Stark shift of 2-methylthiazole at 150 kV/cm

Treat 2-methylthiazole (SMILES Cc1nccs1) as a rigid rotor with principal axes a, b and c, ignoring nuclear spin. Its calculated dipole (B3LYP/def2-SVPD) is 0.14 D along the a axis and 1.19 D along the b axis. With no angular momentum about the field, a state is a function of the field's direction n = (x, y, z) in the frame (a, b, c). In GHz, with its rounded rotational constants, a coupling of 0.5034 per D·kV/cm and L = −i n×∇ on the unit sphere,

H = 5.27 L_x² + 3.24 L_y² + 2.03 L_z² − 10.6x − 89.9y.

Bound its lowest eigenvalue E, and how well 150 kV/cm orients the dipole. All claims are about this model, not about experiment.

Bounds, including derived ones and any figure marked "at least", are rounded outwards (lower ones down, upper ones up), and the field term's minimum is rounded down. Gaps and percentages come from the printed bounds.

The field term alone gives E ≥ −90.5228. To use the kinetic energy, take Barta's bound E ≥ min Hψ/ψ with ψ = exp(k·n). The linear part of this local energy is (5.27k_x − 10.6)x + (7.3k_y − 89.9)y, when k_z = 0, and the rest is −5.27(n×k)_x² − 3.24(n×k)_y² − 2.03(n×k)_z². Cancelling the linear part, with k ≈ (2.01, 12.3, 0), proves E ≥ −813, worse than before. The better choice k = (0.4, 2.7, 0) has

Hψ/ψ ≈ −8.492x − 70.19y − 14.799x² + 4.385xy − 0.325y² − 38.937z².

Add 38.94(x² + y² + z² − 1), which is zero, and complete the squares:

24.14(x + 0.09082y − 0.1759)² + 38.42(y − 0.9035)² + 0.0033z² − 71.047.

Done in exact fractions, this gives E ≥ −71.05.

From above, k = (0.4, 3.5, 0) has |⟨n⟩| = coth 2|k| − 1/(2|k|) = 0.858068, with |k| = 3.52278, and energy (0.858068/3.52278)(2.635·0.4² + 3.65·3.5² − 10.6·0.4 − 89.9·3.5). Hence E ≤ −66.68.

For a convergent ladder, keep the spherical harmonics up to J, and within the rest replace the field term by its minimum, about −90.5228. That lowers H and leaves only shell J + 1 coupled; higher shells lie above 2.03(J + 2)(J + 3) − 90.5228. At J = 0 the coupled levels solve E = −10.6²/[3(−85.25 − E)] − 89.9²/[3(−83.22 − E)], the rest of shell 1 lies at −82.01, and the bound is the least of all these.

J | lower | Ritz (upper) | gap/|E| | time
0 | −109 | 0 | 162% | 4 ms
1 | −99 | −48 | 76% | 5 ms
2 | −85 | −62 | 34% | 6 ms
3 | −71.8 | −66.1 | 8.5% | 6 ms
4 | −67.39 | −66.97 | 0.63% | 7 ms
5 | −67.116 | −67.089 | 0.040% | 8 ms
6 | −67.1017 | −67.1003 | 0.0021% | 10 ms
7 | −67.101086 | −67.101030 | 8.3×10⁻⁵% | 10 ms
8 | −67.101065 | −67.101063 | 3.0×10⁻⁶% | 20 ms

So the exponentials miss E by 5.9% from below and 0.63% from above, and the ladder passes them at J = 4 and J = 4. Second-order perturbation theory, −(10.6²/5.27 + 89.9²/7.3)/3 = −376, is too low by at least 300. Harmonic libration about the field, with quanta 19.17 and 30.81, gives half their sum less 90.5228, or −65.53, too high by at least 1.5. Taken alone, the dipole along a gives [−4.5352, −4.5351] and the dipole along b gives [−66.526, −66.525]; their sum is too low by at least 3.9.

E is concave in the field, and its slope against the relative field is −√(10.6² + 89.9²)⟨cos⟩, for the angle between dipole and field. At 148.5 and 151.5 kV/cm it is at least −66.32149 and −67.88128, against at most −67.10106 midway. So (−66.32149 + 67.10106)/0.01 ≤ √(10.6² + 89.9²)⟨cos⟩ ≤ (−67.10106 + 67.88128)/0.01, and for 2-methylthiazole ⟨cos⟩ lies in [0.86118, 0.86191]. The last Ritz state has ⟨n⟩ = (0.108, 0.855, 0), uncertified, for a dipole along (0.117, 0.993, 0). The next eigenvalue of this H, 5.27 above E without a field, lies in [−47.38758, −47.38753] by the last row's matrices, which is 19.7134 to 19.7136 above it.

Gaps and ratios use the printed bounds unless stated. Intermediate decimals and uncertified values are each rounded from full precision. The comparisons with E use the table's best bounds, which are tighter than the worked exponentials'.